Two electrons in a prolate quantum dot

Two electrons in a trap with frequencies 1.2, 1.2 and 1 have the relative Hamiltonian H = p² + ¼[1.44(x² + y²) + z²] + λ/r on ℝ³, in oscillator units, with λ = 6. E₁ ≤ E₂ ≤ … are its singlet levels that are even in z, with angular momentum 0 about that axis.

Bounds, including ρ, are rounded outwards (lower ones down, upper ones up). Gaps come from the printed numbers.

At λ = 0, the levels (i + ½) + 1.2(j + 1), with i even and j = 0, 2, …, begin with 1.7 at (0, 0), 3.7 at (2, 0), 4.1 at (0, 2), 5.7 at (4, 0), 6.1 at (2, 2), 6.5 at (0, 4) and 7.7 at (6, 0). The tangent 6/r ≥ 9/2.38 − 3r²/2.38³ takes 0.89012 off each squared trap frequency, leaving modes 0.3315 and 0.7415. So E₁ ≥ 4.688 from 3.7815 + 0.5 × 0.3315 + 1 × 0.7415 and E₂ ≥ 5.351 from 3.7815 + 2.5 × 0.3315 + 1 × 0.7415.

Trial functions are rᵏ Y(l, m = 0) exp(−0.275r²), with θ the angle from the z axis and |l| ≤ k ≤ D. H sends rᵏ to [l(l + 1) − k(k + 1)]rᵏ⁻² + λrᵏ⁻¹ + (1.1k + 1.65)rᵏ + (0.0575 − 0.11 cos²θ)rᵏ⁺², and between l = 0, 2 and 4, cos²θ has diagonal 1/3, 11/21, 39/77 and couplings √(4/45) and √(16/245).

Levels rise with λ, and if Eₙ₊₁ ≥ ρ, a state with mean η < ρ and variance σ² proves Eₙ ≥ η − σ²/(ρ − η). So start from E₇ ≥ 7.7, and raise λ while the Ritz value of E₆ (D = 28) stays under that.
λ | Ritz values just below η | η − σ²/(ρ − η) | from here on
2.2 | 4.73, 5.43, 6.57, 6.98 | 7.6595 − (2.0×10⁻²⁵)/(7.7 − 7.6595) | E₆ ≥ 7.659
3.8 | 4.19, 5.39, 6.28, 7.15 | 7.5861 − (3.4×10⁻²⁶)/(7.659 − 7.5861) | E₅ ≥ 7.586
5 | 4.79, 5.87, 6.85 | 7.5544 − (1.5×10⁻²⁶)/(7.586 − 7.5544) | E₄ ≥ 7.554

At λ = 6, take ρ = 7.554. On the lowest three Ritz vectors, each negative eigenvalue μ of H − ρ against (H − ρ)² gives one of Lehmann's lower bounds ρ + 1/μ, from E₃ down. E₁'s gap is relative to its Coulomb shift 3.57.
D | functions | E₃ | E₂ | E₁ | σ² for E₁ | gap | time
4 | 9 | [7.00, 7.33] | [6.245, 6.271] | [5.26497, 5.26553] | 0.0011 | 0.016% | 6 ms
6 | 16 | [7.3005, 7.3070] | [6.26362, 6.26394] | [5.2653052, 5.2653094] | 9.4×10⁻⁶ | 0.00012% | 10 ms
8 | 25 | [7.306669, 7.306730] | [6.2638660, 6.2638689] | [5.265307997, 5.265308023] | 5.7×10⁻⁸ | 7.3×10⁻⁷% | 10 ms
For E₁ alone, ρ = 5.351 would have served too. E₁'s trial state has weights 0.9492, 0.0502, 0.0005 in l = 0, 2, 4, and under 0.0001 in each other l.